Bounds from closed walks for the Hubbard model on a chain with four-rings and four sites per cell at n = 1

Spin-½ electrons move on an infinite one-dimensional lattice with sites A, B, C and D in each cell. Each cell's bonds, with the far end's cell offset in brackets, are of three types:
  α: A–B, A–B(1)
  β: A–C, A–C(1)
  γ: B–D
Coordination numbers are 4 for A, 3 for B, 2 for C, and 1 for D.

  H = −Σ_bonds t T_ij + Σ_sites U d_i,

with T_ij = Σ_σ (c†_iσ c_jσ + h.c.), n_i = n_i↑ + n_i↓ and d_i = n_i↑ n_i↓. Here t = 1 and U = 10. There is n = 1 electron per site, and e is the ground-state energy per site. What do closed walks prove about e and ⟨d⟩?

Bounds are rounded outwards (lower ones down, upper ones up). Gaps come from the printed bounds, as does the percentage after “at least”, which is rounded down.

The Langer–Mattis bound. The lattice is bipartite, with A and D on one side and B and C on the other, so averaging over particle–hole conjugation makes every ⟨n_iσ⟩ = ½. Then b_iσ = (2n_i,−σ − 1)c_iσ has {b, b†} = 1 and ⟨{c, b†}⟩ = 0, so c and b obey Pauli's principle as two orbitals would. Since d = (c†b + b†c)/4 + n_σ/2, H is quadratic in them apart from U/4 per site, and a level ε of the hopping matrix gives the block [[ε, 1.25], [1.25, 0]] for each spin. Filling the negative levels gives
  e ≥ 2.5 − avg √(ε² + 6.25),
where avg is the mean over that matrix's spectrum. The Fermi sea in a staggered magnetic field ±Δ has ⟨d_i⟩ = ¼ − m_i², m_i being its staggered shift of ⟨n_i↑⟩. With |U|m² ≥ 2Δm − Δ²/|U|,
  e ≤ 2.5 + Δ²/10 − avg √(ε² + Δ²).

At wave number k the levels solve ε⁴ − (5 + 4 cos k)ε² + 2 + 2 cos k = 0. Let w count the walks of j steps to each site. Then Σw², averaged over the start, is M_2j = avg ε^2j.
  From A, by j:
    1: 1 on B, C, B(1), C(1). Σw² = 4.
    2: 4 on A; 2 on A(−1), A(1); 1 on D, D(1). Σw² = 26.
    3: 7 on B, B(1); 6 on C, C(1); 2 on B(−1), C(−1), B(2), C(2). Σw² = 186.
    4: 26 on A; 17 on A(−1), A(1); 7 on D, D(1); 4 on A(−2), A(2); 2 on D(−1), D(2). Σw² = 1392.
    5: 50 on B, B(1); 43 on C, C(1); 23 on B(−1), B(2); 21 on C(−1), C(2); 4 on B(−2), C(−2), B(3), C(3). Σw² = 10702.
  From B, by j:
    1: 1 on A(−1), A, D. Σw² = 3.
    2: 3 on B; 2 on C; 1 on B(−1), C(−1), B(1), C(1). Σw² = 17.
    3: 7 on A(−1), A; 3 on D; 2 on A(−2), A(1); 1 on D(−1), D(1). Σw² = 117.
    4: 17 on B; 14 on C; 10 on B(−1), B(1); 9 on C(−1), C(1); 2 on B(−2), C(−2), B(2), C(2). Σw² = 863.
    5: 50 on A(−1), A; 23 on A(−2), A(1); 17 on D; 10 on D(−1), D(1); 4 on A(−3), A(2); 2 on D(−2), D(2). Σw² = 6587.
  From C, by j:
    1: 1 on A(−1), A. Σw² = 2.
    2: 2 on B, C; 1 on B(−1), C(−1), B(1), C(1). Σw² = 12.
    3: 6 on A(−1), A; 2 on A(−2), D, A(1); 1 on D(−1), D(1). Σw² = 86.
    4: 14 on B; 12 on C; 9 on B(−1), B(1); 8 on C(−1), C(1); 2 on B(−2), C(−2), B(2), C(2). Σw² = 646.
    5: 43 on A(−1), A; 21 on A(−2), A(1); 14 on D; 9 on D(−1), D(1); 4 on A(−3), A(2); 2 on D(−2), D(2). Σw² = 4978.
  From D, by j:
    1: 1 on B. Σw² = 1.
    2: 1 on A(−1), A, D. Σw² = 3.
    3: 3 on B; 2 on C; 1 on B(−1), C(−1), B(1), C(1). Σw² = 17.
    4: 7 on A(−1), A; 3 on D; 2 on A(−2), A(1); 1 on D(−1), D(1). Σw² = 117.
    5: 17 on B; 14 on C; 10 on B(−1), B(1); 9 on C(−1), C(1); 2 on B(−2), C(−2), B(2), C(2). Σw² = 863.
    6: 50 on A(−1), A; 23 on A(−2), A(1); 17 on D; 10 on D(−1), D(1); 4 on A(−3), A(2); 2 on D(−2), D(2). Σw² = 6587.
Carried on to j = 6, this gives M_2 = (4 + 3 + 2 + 1)/4 = 2.5, M_4 = (26 + 17 + 12 + 3)/4 = 14.5, M_6 = (186 + 117 + 86 + 17)/4 = 101.5, M_8 = (1392 + 863 + 646 + 117)/4 = 754.5, M_10 = 5782.5 and M_12 = 45173.5.

In x = ε², the square root has negative even derivatives and positive odd ones. So Gauss's quadrature overestimates its mean, and Radau's, with an extra node at x = 0, underestimates it.
  One Gauss node, at M_2: e ≥ 2.5 − √(2.5 + 6.25) ≥ −0.4581.
  One Radau node, at M_4/M_2 = 5.8 with weight M_2²/M_4 = 25/58, and Δ = 4.8: 2.5 + 2.304 − (33/58) × 4.8 − (25/58)√(5.8 + 23.04) gives e ≤ −0.2418.
More nodes are zeros of the orthogonal polynomials P_(j+1) = εP_j − a_j P_(j−1), with a_j = 2.5, 3.3, 116/55, 1550/957, 78221/26970, ≈1.5133. Numbers marked ≈ are rounded from exact fractions, which the later steps use. Each sum is of weight × square root, and its bound is certified from unrounded values.
  Gauss, to M_6: 11x² − 87x + 58 = 0 at 0.73496 and 7.17413; 0.72589 × 2.64291 + 0.27411 × 3.66390 ≈ 2.92277, so e ≥ −0.4228.
  Radau, to M_8, Δ = 4.8: 87x² − 829x + 1276 = 0 at 1.93020 and 7.59854; 0.36442 × 4.80000 + 0.41096 × 4.99702 + 0.22462 × 5.53521 ≈ 5.04611, so e ≤ −0.2421.
  Gauss, to M_10: 930x³ − 11559x² + 34973x − 14222 = 0 at 0.47981, 4.01912 and 7.93010; 0.62570 × 2.59419 + 0.19649 × 3.20455 + 0.17781 × 3.76565 ≈ 2.92242, so e ≥ −0.4225.
  Radau, to M_12, Δ = 4.8: 7111x³ − 99144x² + 369952x − 266575 = 0 at 0.94256, 4.92625 and 8.07353; 0.21576 × 4.80000 + 0.46436 × 4.89720 + 0.16529 × 5.28831 + 0.15459 × 5.57795 ≈ 5.04611, so e ≤ −0.2421.
Walks of 16, 24 or 32 steps give −0.4225 ≤ e ≤ −0.2421, in <0.1 s. By Radau's rule the lower formula is at most −0.4224.

Anderson's bound instead spreads one cell of H − μN over equivalent terms of an operator h on the sites A0 C0 A1 B1 C1 D1, numbered from 1, and takes its lowest level over all particle numbers. Sites are named by position, so B1 is site B of cell 1. The best weights, at μ = 5, round to
  h = −1.22 T_14 − 0.78 T_34 − 0.4 T_12 − T_15 − 0.6 T_35 − T_46 + 8.94 d_1 + 1.06 d_3 + 10 d_4 − 0.12 d_2 + 10.12 d_5 + 10 d_6 − 4.47 n_1 − 0.53 n_3 − 5 n_4 + 0.06 n_2 − 5.06 n_5 − 5 n_6.
With 0, 1, 2, … electrons the lowest levels are about 0.00, −6.71, −12.53, −17.25, −20.82, −21.445, −21.443, −21.445, −20.82, −17.25, −12.53, −6.71, 0.00. The proved minimum gives e ≥ [−21.4452 + 5 × 4]/4 = −0.3613. A separate certificate, not shown, has less rounded coefficients, and its own minimum over all particle numbers gives −0.3608.
Below, U varies, and the best bounds' gap is relative to |upper bound|.
U | Langer–Mattis | cluster | upper bound | gap
2.5 | −0.8807 | −0.9105 | −0.7255 | 21%
5 | −0.6559 | −0.6251 | −0.4466 | 40%
10 | −0.4225 | −0.3608 | −0.2421 | 49%
20 | −0.2373 | −0.1881 | −0.1239 | 52%
40 | −0.1233 | −0.0950 | −0.0623 | 52%
The cluster is better at U = 5, 10, 20 and 40. At large U the two formulas tend to −5/|U| and −2.5/|U|.

At U = 10, a matrix-product state of bond dimension 100 improves the upper bound to −0.3011, so at least 32% of the gap between the two 32-step bounds lies on the upper side. Thus −0.3608 ≤ e ≤ −0.3011. The lower bound comes from the separate certificate for the cluster. Since e is concave in U with slope ⟨d⟩, the chord to U = 20 gives ⟨d⟩ ≥ (−0.1881 + 0.3011)/10 ≥ 0.011, and that to U = 5 gives ⟨d⟩ ≤ (−0.3011 + 0.6251)/5 ≤ 0.065. Uncertified, the lower formula's slope is 0.031, and the best trial state has 0.027.